Free energy of the Ising antiferromagnet in a field on a two-dimensional net with coordination 4 and 5

The infinite net has sites A, B and C in each cell (x,y). The bonds are A–A(0,1), A–B, A–C(−1,−1), A–C(−1,1), B–B(0,1), B–C, C–C(0,1) and their translates, where a bare letter means cell 0. Each site has a spin + or −, and δᵢⱼ is 1 for equal spins and 0 otherwise, while uᵢ is 1 for + and 0 for −. The Boltzmann weight has a factor (1/2)^δᵢⱼ for each bond and (5/3)^uᵢ for each site. Up to a shift of the energy's zero, that is H = −ΣJσᵢσⱼ − hΣσᵢ with βJ = −0.347 and βh = 0.255. Z sums these weights on a box of N sites with free boundaries. Bound p = lim (ln Z)/N, which is −βf per site.

Bounds are rounded outwards (lower ones down, upper ones up), and the gaps between them come from the printed numbers.

Label sublattices by y mod 2, and give the states +, − independent probabilities (28/29, 1/29) on A₀ and C₀; (1/15, 14/15) on A₁ and C₁; (1/8, 7/8) on B₀; (15/16, 1/16) on B₁. By Gibbs–Bogoliubov, p is at least any state's entropy plus its mean log weight, here 0.2334 + 0.2766 ln(1/2) + 0.5211 ln(5/3), so p ≥ 0.3078.

Order the sites by y, then x, then letter, and write the weight as a product of one factor W per site, which depends on that site and on a few earlier ones, its shield. Summing over the last site turns its W into a number R(shield), and so on backwards, so each site multiplies Z by between min R and max R. Moving a positive factor from some sites in one W to their translates in another leaves p unchanged, and can make R more even. Each site is numbered 0, and its shield 1, 2, … is the first k of its list, but always includes those before the semicolon, with which it interacts.
A: A(0,−1), C(−1,−1); C(−1,0), B(0,−1), A(1,−1), C(0,−1), B(−1,0), A(−1,0), C(−2,0), B(1,−1)
B: A, B(0,−1); A(1,−1), C(0,−1), C(−1,0), B(1,−1), A(2,−1), C(1,−1), B(−1,0), A(−1,0)
C: B, A(1,−1), C(0,−1); B(1,−1), A, C(−1,0), A(2,−1), C(1,−1), B(2,−1), B(−1,0)

With nothing moved, only the sites that interact with site 0 matter.
A: W = (1/2)^(δ₀₁ + δ₀₂) · (5/3)^u₀, so R(++) = 5/12 + 1 = 17/12, R(+−) = R(−+) = 5/6 + 1/2 = 4/3, R(−−) = 5/3 + 1/4 = 23/12.
B: W = (1/2)^(δ₀₁ + δ₀₂) · (5/3)^u₀, so R(++) = 5/12 + 1 = 17/12, R(+−) = R(−+) = 5/6 + 1/2 = 4/3, R(−−) = 5/3 + 1/4 = 23/12.
C: W = (1/2)^(δ₀₁ + δ₀₂ + δ₀₃) · (5/3)^u₀, so R(+++) = 5/24 + 1 = 29/24, R(++−) = R(+−+) = R(−++) = 5/12 + 1/2 = 11/12, R(+−−) = R(−+−) = R(−−+) = 5/6 + 1/4 = 13/12, R(−−−) = 5/3 + 1/8 = 43/24.
Hence 4/3 × 4/3 × 11/12 ≤ e^(3p) ≤ 23/12 × 23/12 × 43/24, and 0.162 ≤ p ≤ 0.629.

At k = 2, move factors from 1 of B to 0 of A; 2 of B to 0 of B; 2 of C to 0 of A; 1 of C to 0 of B and 3 of C to 0 of C.
A: W = (1/2)^(δ₀₁ + δ₀₂) · (5/3)^u₀ · (8/9)^u₀ · (7/8)^u₀, so R(++) = 35/108 + 1 = 143/108, R(+−) = R(−+) = 35/54 + 1/2 = 31/27, R(−−) = 35/27 + 1/4 = 167/108.
B: W = (1/2)^(δ₀₁ + δ₀₂) · (5/3)^u₀ · (9/8)^(−u₀ + u₁ + u₂) · (7/8)^u₀, so R(++) = 105/256 + 81/64 = 429/256, R(+−) = R(−+) = 35/48 + 9/16 = 31/24, R(−−) = 35/27 + 1/4 = 167/108.
C: W = (1/2)^(δ₀₁ + δ₀₂ + δ₀₃) · (5/3)^u₀ · (8/7)^(−u₀ + u₁ + u₂ + u₃), so R(+++) = 0.272 + 1.493 = 1.765, R(++−) = R(+−+) = R(−++) = 0.476 + 0.653 = 1.129, R(+−−) = R(−+−) = R(−−+) = 0.833 + 0.286 = 1.119, R(−−−) = 1.458 + 0.125 = 1.583.
Hence, rounding outwards, 31/27 × 31/24 × 1.119 ≤ e^(3p) ≤ 167/108 × 429/256 × 1.765, and 0.168 ≤ p ≤ 0.507.

At k = 3, move factors from 1,2 of A to 0,3 of A; 1,3 of A to 2,0 of C; 2,3 of A to 3,0 of C; 2,3 of C to 0,3 of A; 1 of B to 0 of A; 2 of B to 0 of B and 2 of C to 0 of A.
A: W = (1/2)^(δ₀₁ + δ₀₂) · (5/3)^u₀ · (5/4)^(δ₀₃ − δ₁₂) · (7/6)^δ₁₃ · (8/7)^δ₂₃ · (9/7)^δ₀₃ · (8/9)^u₀ · (7/10)^u₀, so R(+++) = 1.511, R(++−) = 0.207 + 1.286 = 1.493, R(+−+) = 0.9722 + 0.5833 ≈ 1.556, R(+−−) = 1.511, R(−++) = 1.524, R(−+−) = 1.542, R(−−+) = 1.533, R(−−−) = 1.535.
B: W = (1/2)^(δ₀₁ + δ₀₂) · (5/3)^u₀ · (9/8)^(−u₀ + u₁ + u₂), so R(+++) = R(++−) = 15/32 + 81/64 = 111/64, R(−−+) = R(−−−) = 40/27 + 1/4 = 187/108, and otherwise R = 67/48.
C: W = (1/2)^(δ₀₁ + δ₀₂ + δ₀₃) · (5/3)^u₀ · (6/7)^δ₀₂ · (7/8)^δ₀₃ · (7/9)^δ₂₃ · (10/7)^u₂, so R(+++) = 185/144, R(++−) = 445/392, R(+−+) = 35/96 + 3/7 = 533/672, R(+−−) = 343/432, R(−++) = 65/72, R(−+−) = 1045/784, R(−−+) = 317/336, R(−−−) = 35/27 + 7/96 = 1183/864.
Hence, rounding outwards, 1.493 × 67/48 × 533/672 ≤ e^(3p) ≤ 1.556 × 111/64 × 1183/864, and 0.167 ≤ p ≤ 0.436.

Next, arbitrary moved factors are optimized for each side separately, the lower one by a local search. The upper bound is then the Markov entropy decomposition, which replaces the entropy per site by that of a site given its shield. Gaps are relative to Δ = p − 0.1399, the gain over uniformly random states, which is 0.188 at the midpoint of the best bounds.
k | shield states | p ≥ | p ≤ | gap/Δ | time
2 | 16 | 0.185 | 0.450 | 141% | 0.09 s
3 | 24 | 0.256 | 0.396 | 74% | 0.1 s
4 | 48 | 0.284 | 0.360 | 40% | 0.1 s
5 | 96 | 0.292 | 0.352 | 32% | 0.1 s
6 | 192 | 0.300 | 0.347 | 25% | 0.2 s
7 | 384 | 0.308 | 0.343 | 19% | 0.4 s
8 | 768 | 0.315 | 0.339 | 13% | 1 s
9 | 1,536 | 0.320 | 0.335 | 8.0% | 4 s
10 | 3,072 | 0.320 | 0.335 | 8.0% | 18 s

Adding C(−1,0) for A and A(1,−1) for B at k = 3 divides the gap by 1.9, while adding B(1,−1) for A, A(−1,0) for B and B(−1,0) for C at k = 10 doesn't change it to the digits shown. The table's lower bounds first beat the product state's at k = 7. The Bethe approximation, 0.3216, is not excluded by the bounds. At k = 7, the upper bound is 0.629 with nothing moved, 0.450 with one-site factors, 0.349 with pairs, 0.344 with triples and 0.343 with four-site factors, as with all factors.

The local distribution that attains the k = 10 upper bound has, uncertified, ⟨δᵢⱼ⟩ = 0.197 and ⟨uᵢ⟩ = 0.527, against 0.119 and 0.521 in the product state. With the weight (5/3)^(uᵢ) changed to w^(uᵢ), w = 5/4 gives p ≤ 0.186 and w = 20/9 gives p ≤ 0.489. As p is convex in ln w, with slope ⟨uᵢ⟩, chords to p ≥ 0.320 prove 0.46 ≤ ⟨uᵢ⟩ ≤ 0.59, averaged over sites.